A two-dimensional exciton near a dielectric interface

At the distance d = 0.25 begins a medium with 1/9 times the permittivity, so v = 1/r + 0.8/√(r² + 0.25). In excitonic units the relative motion in the continuum plane has H = −½∇² + V, with V = −v. Enclose E, the lowest level with angular momentum m = 0.

Bounds are rounded outwards (lower ones down, upper ones up), and coefficients so as to lower each tangent and raise the parabola. Gaps and percentages come from the printed numbers.

Near 0, v ≈ 1/r + 1.6, and far out v ≈ 1.8/r − 0.1/r³. Since V ≥ −1.8/r, the Coulomb level with no nodes, n = 1/2, gives E ≥ −1.8²/(2·0.5²) = −162/25. V is convex in 1/r, so it lies above its tangent at r = 0.23, −1.2 − 1.059/r. Hence E ≥ −1.2 − 1.059²/(2·0.5²) ≥ −3.443. V is concave in r², so it lies below the parabola −3.38 + 2.087r² that touches at r = 0.7. Its frequency is ω = √4.174, so E ≤ −3.38 + ω ≤ −1.336.

The positive function ψ = (r + 0.84)^(0.462) exp(−2.55r) has
  Hψ/ψ = V − 3.25125 + 1/r + 1.4531/(r + 0.84) + 0.124278/(r + 0.84)².
Interval arithmetic shows that this exceeds −3.27 everywhere, so by Barta's theorem E does too.
Some values, each from the unrounded v:
r | r·v | V | tangent | parabola | Hψ/ψ
0.01 | 1.02 | −102 | −107 | −3.38 | −2.97
0.04 | 1.06 | −26.6 | −27.7 | −3.38 | −3.03
0.1 | 1.16 | −11.6 | −11.8 | −3.36 | −3.13
0.2 | 1.30 | −6.49 | −6.50 | −3.30 | −3.22
0.3 | 1.41 | −4.71 | −4.73 | −3.19 | −3.25
0.4 | 1.50 | −3.75 | −3.85 | −3.05 | −3.25
0.7 | 1.65 | −2.36 | −2.71 | −2.36 | −3.19
1 | 1.72 | −1.72 | −2.26 | −1.29 | −3.14
2 | 1.78 | −0.888 | −1.73 | 4.97 | −3.11

Temple's E ≥ ⟨H⟩ − variance/(ρ − ⟨H⟩) needs a floor ρ under all but one level of m = 0. The tangent at r = 1.3, with n = 3/2, gives −0.075 − 1.651²/(2·1.5²) ≥ −0.681. That is used as ρ. The trial φ = (1 + 0.8r)exp(−2.8r) has Hφ = (−1.36 − 3.136r)exp(−2.8r) + (V + 1/r)φ, so ⟨H⟩ ≈ 2.4087 − 5.6105 = −3.2018, the first term being kinetic, with variance 0.00198. Subtracting 0.00198/2.52 gives E ≥ −3.203.

Lehmann's and Ritz's bounds from (1 + (α − 2)r)exp(−αr), with a geometric sequence of α chosen afresh in each row. The moments (uncertified) are Ritz's, and the variance is that of the mixture with the highest Temple bound. Gaps are relative to the binding at the best upper bound.
functions | first α | ratio | ⟨r⟩ | ⟨v⟩ | variance | lower | upper | gap/binding | seconds, given the α
1 | 2.8 | – | 0.443 | 5.61 | 0.0020 | −3.20258 | −3.20178 | 2.5e-4 | 0.02
2 | 2.8 | 3 | 0.444 | 5.59 | 1.3e-4 | −3.201915 | −3.201864 | 1.6e-5 | 0.03
3 | 2.8 | 1.5 | 0.445 | 5.58 | 1.7e-4 | −3.201912 | −3.201872 | 1.2e-5 | 0.03
5 | 2 | 1.3 | 0.446 | 5.58 | 2.0e-6 | −3.20189903 | −3.20189823 | 2.5e-7 | 0.04

So −3.20189903 ≤ E ≤ −3.20189823. Half of the variance comes from r < 0.071 with one function, and from r < 0.14 with 5. Relative to the binding energy, the earlier lower bounds fall short of the best upper one by 102% (Coulomb), 7.5% (tangent) and 2.1% (Barta).

Varying d:
d | tangent | parabola | lower | upper
0.0875 | −4.902 | −1.557 | −4.1771 | −4.1770
0.175 | −3.902 | −1.437 | −3.5119 | −3.5118
0.25 | −3.443 | −1.336 | −3.2019 | −3.2018
0.35 | −3.081 | −1.222 | −2.9430 | −2.9429
0.7 | −2.567 | −0.973 | −2.5320 | −2.5319